Landau levels with both Rashba and Dresselhaus coupling

An electron in the continuum plane has H = ½π² + (σ_xπ_y − σ_yπ_x) + 0.1(σ_xπ_x − σ_yπ_y), with π = p + (−y, x) for a field B = 2, Pauli matrices σ and ħ = m = e = 1. With n the Landau index, the parity (−1)ⁿσ_z is conserved. Enclose E, the lowest Landau level of parity +1.

Bounds, including intermediate ones, are rounded outwards (lower ones down, upper ones up). Relative gaps and percentages come from the printed numbers.

The state (n, σ_z) has energy 2(n + ½). The Rashba term joins (n, ↑) to (n + 1, ↓), with the squared element 2·2·1²(n + 1) = 4(n + 1). The Dresselhaus term joins (n, ↓) to (n + 1, ↑), with 0.04(n + 1). The sector is a chain with energies aᵢ and bonds bᵢ from i to i + 1:
i | n, spin | aᵢ | bᵢ²
0 | 0, ↑ | 1 | 4
1 | 1, ↓ | 3 | 0.08
2 | 2, ↑ | 5 | 12
3 | 3, ↓ | 7 | 0.16
4 | 4, ↑ | 9 | 20
5 | 5, ↓ | 11 | 0.24
6 | 6, ↑ | 13 | 28
7 | 7, ↓ | 15 | 0.32

Completing the square on the lowering operator leaves 1 − 2 = −1 for ↑ and 1 − 0.02 = 0.98 for ↓, so H ≥ −1.

Cutting the chain gives upper bounds. For lower bounds, Cauchy–Schwarz trades each bond b of the tail for shifts −w and −b²/w of its two sites. If the tail then stays above ε, there are at most as many levels below ε as negative pivots dᵢ = aᵢ − ε − bᵢ²/dᵢ₊₁.

Keep 3 sites, with w alternating between 2 and 0.023 from b₂ on. Site 3 becomes 7 − 0.023 − 12/2 ≥ 0.9770, and site 4 becomes 9 − 2 − 0.16/0.023 ≥ 0.0434. Every two sites these rise by 0 and 0.52. At ε = −0.2430:
  d₂ = 5.243 − 2 ≈ 3.243
  d₁ = 3.243 − 0.08/3.243 ≈ 3.21833
  d₀ = 1.243 − 4/3.21833 ≈ 0.00012
With no negative pivots, E ≥ −0.2430. The plain cut at ε = −0.2402 has
  d₂ = 5.2402
  d₁ = 3.2402 − 0.08/5.24 ≈ 3.22493
  d₀ = 1.2402 − 4/3.22493 ≈ −0.00014
With one negative pivot, E ≤ −0.2402.

Keep 6 sites, with w alternating between 0.022 and 2 from b₅ on. Site 6 becomes 13 − 2 − 0.24/0.022 ≥ 0.0909090909, and site 7 becomes 15 − 0.022 − 28/2 ≥ 0.9780000000. Every two sites these rise by 0.36 and 0. At ε = −0.2422660413:
  d₅ = 11.2422660413 − 0.022 ≈ 11.22026604
  d₄ = 9.2422660413 − 20/11.22026604 ≈ 7.45977711
  d₃ = 7.2422660413 − 0.16/7.45977711 ≈ 7.2208176793
  d₂ = 5.2422660413 − 12/7.2208176793 ≈ 3.5804043889
  d₁ = 3.2422660413 − 0.08/3.5804043889 ≈ 3.219922196496
  d₀ = 1.2422660413 − 4/3.219922196496 ≈ 0.00000000010
With no negative pivots, E ≥ −0.2422660413. The plain cut at ε = −0.2422660372 has
  d₅ = 11.2422660372
  d₄ = 9.2422660372 − 20/11.24227 ≈ 7.46327
  d₃ = 7.2422660372 − 0.16/7.46327 ≈ 7.2208277
  d₂ = 5.2422660372 − 12/7.2208277 ≈ 3.580406691
  d₁ = 3.2422660372 − 0.08/3.580406691 ≈ 3.219922206763
  d₀ = 1.2422660372 − 4/3.219922206763 ≈ −0.000000000035
With one negative pivot, E ≤ −0.2422660372.

In exact arithmetic, with gaps relative to the cyclotron energy 2:
sites | first w | lower | upper | relative gap | seconds
1 | 2 | −1.1 | 1.1 | 1.1 | 0.03
2 | 0.025 | −0.2431 | −0.2360 | 0.0036 | 0.03
3 | 2 | −0.2430 | −0.2402 | 0.0014 | 0.03
4 | 0.023 | −0.2422667 | −0.2422575 | 4.6e-6 | 0.03
5 | 2 | −0.2422663 | −0.2422643 | 1.0e-6 | 0.04
6 | 0.022 | −0.2422660413 | −0.2422660372 | 2.1e-9 | 0.03

The eigenstate's weights on sites 0 to 5 are about 0.72006, 0.27780, 0.00173, 4.0e-4, 1.1e-6 and 1.8e-7 (uncertified). They give ⟨σ_z⟩ ≈ 0.444. Second-order perturbation theory from site 0 gives 1 − 4/2 ≈ −1.000, which is below the best lower bound by 38% of 2.

The first three levels of each parity:
parity | level | lower | upper
+1 | 1 | −0.24227 | −0.24226
+1 | 2 | 2.36667 | 2.36668
+1 | 3 | 4.25145 | 4.25146
−1 | 1 | 0.83105 | 0.83106
−1 | 2 | 1.15662 | 1.15663
−1 | 3 | 3.85310 | 3.85311
The ground level has parity +1, and the first gap lies between 1.07331 and 1.07333.